Two unequal rooms joined by three doors

The hard box 0 < x < 16, 0 < y < 12 has a thin hard wall at x = 10, open for 0 < y < 1, 3 < y < 5 and 9 < y < 11. Bound the lowest levels of the continuum −∇².

Bounds, including those on the lowest level's shift, are rounded outwards (lower ones down, upper ones up). Gaps, percentages and the shift come from the printed numbers.

Without the wall, the first levels are 25π²/2304 = 0.1071 and 13π²/576 = 0.2228. With the doors shut, the first is 61π²/3600 = 0.167235. At energy E, the mode sin qy with q = mπ/12 has κ = √(q² − E), and with unit value at the wall and zero at both ends, its slope drops there by D = κ(coth 10κ + coth 6κ).

Weinstein's method lowers the levels by relaxing ψ = 0 on the wall to the single condition ∫gψ dy = 0. Take g = 1 on (1, 1.25), 2 on (1.25, 2.75), 10 on (2.75, 3), 12 on (5, 5.25), 4 on (5.25, 8.75), 6 on (8.75, 9), 4 on (11, 11.25) and 1 on (11.25, 12), so that G = ∫g sin qy dy = [cos(q) + cos(5q/4) + 8 cos(11q/4) − 10 cos(3q) + 12 cos(5q) − 8 cos(21q/4) + 2 cos(35q/4) − 6 cos(9q) + 4 cos(11q) − 3 cos(45q/4) − cos(12q)]/q. At E = 0.164:

m | κ | D | G | G²/D ≤
1 | 0.308968i | −6.036 | 20.643 | −70.59
2 | 0.3319 | 0.6773 | −1.6545 | 4.05
3 | 0.6729 | 1.346 | −2.630 | 5.14
4 | 0.9657 | 1.931 | 6.036 | 18.87
5 | 1.245 | 2.490 | 2.523 | 2.56
6 | 1.5177 | 3.035 | −1.124 | 0.42
7 | 1.7873 | 3.575 | −2.288 | 1.47
8 | 2.055 | 4.110 | −8.454 | 17.39
9 | 2.321 | 4.642 | 2.895 | 1.81
10 | 2.5865 | 5.173 | 2.219 | 0.96

The later terms add at most 16.64, for a total of at most −1.28. A negative total means that the constraint removes the one level below E, so λ₁ ≥ 0.164. From above, let ψ solve −∇²ψ = Eψ in each room. Across the doors it is piecewise linear, with 0 at the ends and 1 at 0.5, 5 at 3.5, 6 at 4, 6 at 4.5, 4 at 9.5, 3 at 10 and 3 at 10.5. Its transform is F = [4 sin(q/2) − 2 sin(q) − 10 sin(3q) + 8 sin(7q/2) + 2 sin(4q) + 12 sin(9q/2) − 12 sin(5q) − 8 sin(9q) + 10 sin(19q/2) − 2 sin(10q) + 6 sin(21q/2) − 6 sin(11q)]/q². At E = 0.165:

m | κ | D | F | F²D ≤
1 | 0.310582i | −8.772 | 9.9457 | −867.6
2 | 0.330387 | 0.6744 | 2.955 | 5.9
3 | 0.6722 | 1.345 | 4.673 | 29.4
4 | 0.9652 | 1.930 | −10.162 | 199.4
5 | 1.2444 | 2.489 | −3.903 | 38.0
6 | 1.5174 | 3.035 | 1.007 | 3.1
7 | 1.787 | 3.574 | 3.666 | 48.1
8 | 2.0546 | 4.109 | 7.502 | 231.3
9 | 2.321 | 4.642 | −2.526 | 29.7
10 | 2.5863 | 5.173 | −1.512 | 11.9

The later terms add at most 203.4, for a total of at most −67.4. This has the sign of ∫|∇ψ|² − Eψ², so λ₁ ≤ 0.165. With several functions of each kind the sums become matrices, whose negative eigenvalues count the levels. The first row below starts afresh, with a constant g on each piece of wall and a single hat function in each door, and later rows subdivide these, most finely near the wall's tips.

functions g, ψ | λ₁ | λ₂ | λ₃ | λ₄ | λ₁'s gap/shift | time
3, 3 | 0.1629 to 0.1653 | 0.318 to 0.333 | 0.355 to 0.370 | 0.445 to 0.456 | 84% | 0.1 s
15, 12 | 0.16421 to 0.16458 | 0.3277 to 0.3297 | 0.3677 to 0.3686 | 0.4519 to 0.4532 | 13% | 0.2 s
28, 23 | 0.164342 to 0.164438 | 0.3284 to 0.3290 | 0.3680 to 0.3683 | 0.4523 to 0.4527 | 3.4% | 0.4 s
55, 50 | 0.1643840 to 0.1643933 | 0.3286 to 0.3288 | 0.3681 to 0.3682 | 0.4524 to 0.4526 | 0.33% | 0.7 s

The shift of λ₁ from the shut room is 0.002841 to 0.002851, and the table divides by the first. That is 4.7% of what removing the wall would give, with 42% of it open.